Enclosing the natural occupation numbers of dimethyl disulfide

Dimethyl disulfide, C₂H₆S₂, has the SMILES CSSC, whose order numbers its heavy atoms. The conformer taken has these (x, y, z) in Å and their images under (x, y) → (−x, −y): C1 (0.27, 1.82, −0.10), S2 (−0.52, 0.85, 1.18), H on C1 (1.32, 2.00, 0.13), H on C1 (−0.26, 2.78, −0.13), H on C1 (0.18, 1.35, −1.08). Ĥ is the Coulomb Hamiltonian of 8 electrons (42 more are frozen) in 7 orbitals: 11b² 12a² 12b² 13a² of Hartree–Fock (RHF) in cc-pVDZ, and the span of their 3 most occupied MP2 natural virtuals. Its rounded integrals define a finite-basis problem, not the continuum one. Energies are in mEh, with totals counted from E(RHF) = −874.290 Eh. The Fock levels are 11b −493, 12a −440, 12b −355, 13a −345, 13b 343, 14b 432 and 14a 452. Percentages are uncertified weights of vectors in excitations i → a of the RHF determinant (only the largest are listed).

ψ is the lowest of 254 ¹A states (in C₂), and n₁ ≥ … ≥ n₇ are the eigenvalues of its spin-summed one-electron density matrix. Given sharp floors L under its energy and β under the next level, bound them from the energies E and occupations of trial states φ: configuration interaction truncated by excitation rank. Bounds are rounded outwards. Widths are taken from the printed bounds; other table entries, intermediate steps and diagnostics use unrounded values.

As an exception, sums of occupations come from their rounded bounds. The margin (±) from Weyl's inequality is rounded up.

The second ¹A level (95% 12b → 13b), rounded down, is β = 386. A verified Cholesky factorization of Ĥ − β plus a rank-one term proves that only ψ lies below it (this step needs the whole matrix, and is not timed below). A converged Temple bound gives L ≈ −20.9134. By Eckart, the angle between φ and ψ has sin²θ ≤ (E − L)/(β − L). Half of any orbital's occupation is a probability, sin²α, and no measurement separates two states by more than their angle, so α moves by at most θ. By min–max this holds for each n_k.

CISD lies 0.34313 above L, so θ ≤ arcsin √(0.34313/406.913) ≈ 0.02905. Its n₅ = 0.0159 has α = 0.0892, so ψ's lies between 2 sin²(0.0892 − θ) and 2 sin²(0.0892 + θ), in [0.007, 0.028]. Its n₄ = 1.9851 has α = 1.4844, so ψ's lies between 2 sin²(1.4844 − θ) and 2 sin²(1.4844 + θ), in [1.973, 1.994]. Weyl's inequality with the trace distance gives only n₅ = 0.0159 ± 0.0581, which does not even prove it positive. The last column divides by the uncertified true n₅ = 0.0166.
φ | dimension | ms to find φ | E − L | θ ≤ | true θ (uncertified) | n₄ of φ | of ψ | n₅ of φ | of ψ | width/n₅
RHF | 1 | <0.1 | 20.9 | 0.229 | 0.13 | 2 | [1.897, 2] | 0 | [0, 0.103] | 6.2
CISD | 49 | 0.5 | 0.343 | 0.0291 | 0.013 | 1.9851 | [1.973, 1.994] | 0.0159 | [0.007, 0.028] | 1.3
CISDT | 131 | 2 | 0.176 | 0.0208 | 0.0089 | 1.9848 | [1.976, 1.992] | 0.0162 | [0.009, 0.025] | 0.96
CISDTQ | 218 | 4 | 0.00123 | 0.00174 | 0.00063 | 1.9845 | [1.9838, 1.9852] | 0.0166 | [0.0159, 0.0172] | 0.078
CISDTQ5 | 248 | 6 | 0.000419 | 0.00102 | 0.00035 | 1.9845 | [1.98414, 1.98487] | 0.0166 | [0.01618, 0.01693] | 0.045

With CISDTQ5's θ ≤ 0.00102:
occupation | φ's natural orbital | in φ | α | in ψ
n₁ | 99% 11b | 1.9951 | 1.5210 | [1.99484, 1.99526]
n₂ | 99% 12b | 1.9929 | 1.5114 | [1.99270, 1.99319]
n₃ | 64% 12a | 1.9921 | 1.5078 | [1.99181, 1.99233]
n₄ | 64% 13a | 1.9845 | 1.4827 | [1.98414, 1.98487]
n₅ | 94% 13b | 0.0166 | 0.0911 | [0.01618, 0.01693]
n₆ | 94% 14b | 0.0101 | 0.0712 | [0.00982, 0.01040]
n₇ | 100% 14a | 0.0088 | 0.0663 | [0.00849, 0.00904]

The weak occupations, from n₅ on, add up to [0.0344, 0.0364], while 8 less the others gives [0.0343, 0.0366]. Provably none lies between 0.02 and 1.98, a common rule for choosing active orbitals. Lowering L by 0.1 would widen n₅ to [0.011, 0.023], by 1 to [0.003, 0.040] and by 10 to [0, 0.120].

Varying S2–S3 (moving its two sides rigidly), with new orbitals, CISDTQ5 gives:
S2–S3 | E − L | β − L | θ ≤ | n₄ of φ | of ψ | n₅ of φ | of ψ
1.70 Å | 0.000363 | 446 | 0.000902 | 1.9860 (13a) | [1.98572, 1.98633] | 0.0117 (13b) | [0.01142, 0.01198]
1.99 Å | 0.000419 | 407 | 0.00102 | 1.9845 (13a) | [1.98414, 1.98487] | 0.0166 (13b) | [0.01618, 0.01693]
2.30 Å | 0.000615 | 238 | 0.00161 | 1.9630 (12a) | [1.9621, 1.9639] | 0.0397 (13b) | [0.0388, 0.0407]
2.70 Å | 0.00123 | 107 | 0.00340 | 1.8645 (12a) | [1.8610, 1.8679] | 0.1382 (13b) | [0.1347, 0.1417]
3.20 Å | 0.00353 | 41 | 0.00930 | 1.6199 (13a) | [1.605, 1.635] | 0.3818 (13b) | [0.367, 0.397]

So n₅ rises at each step from 1.70 Å to 3.20 Å.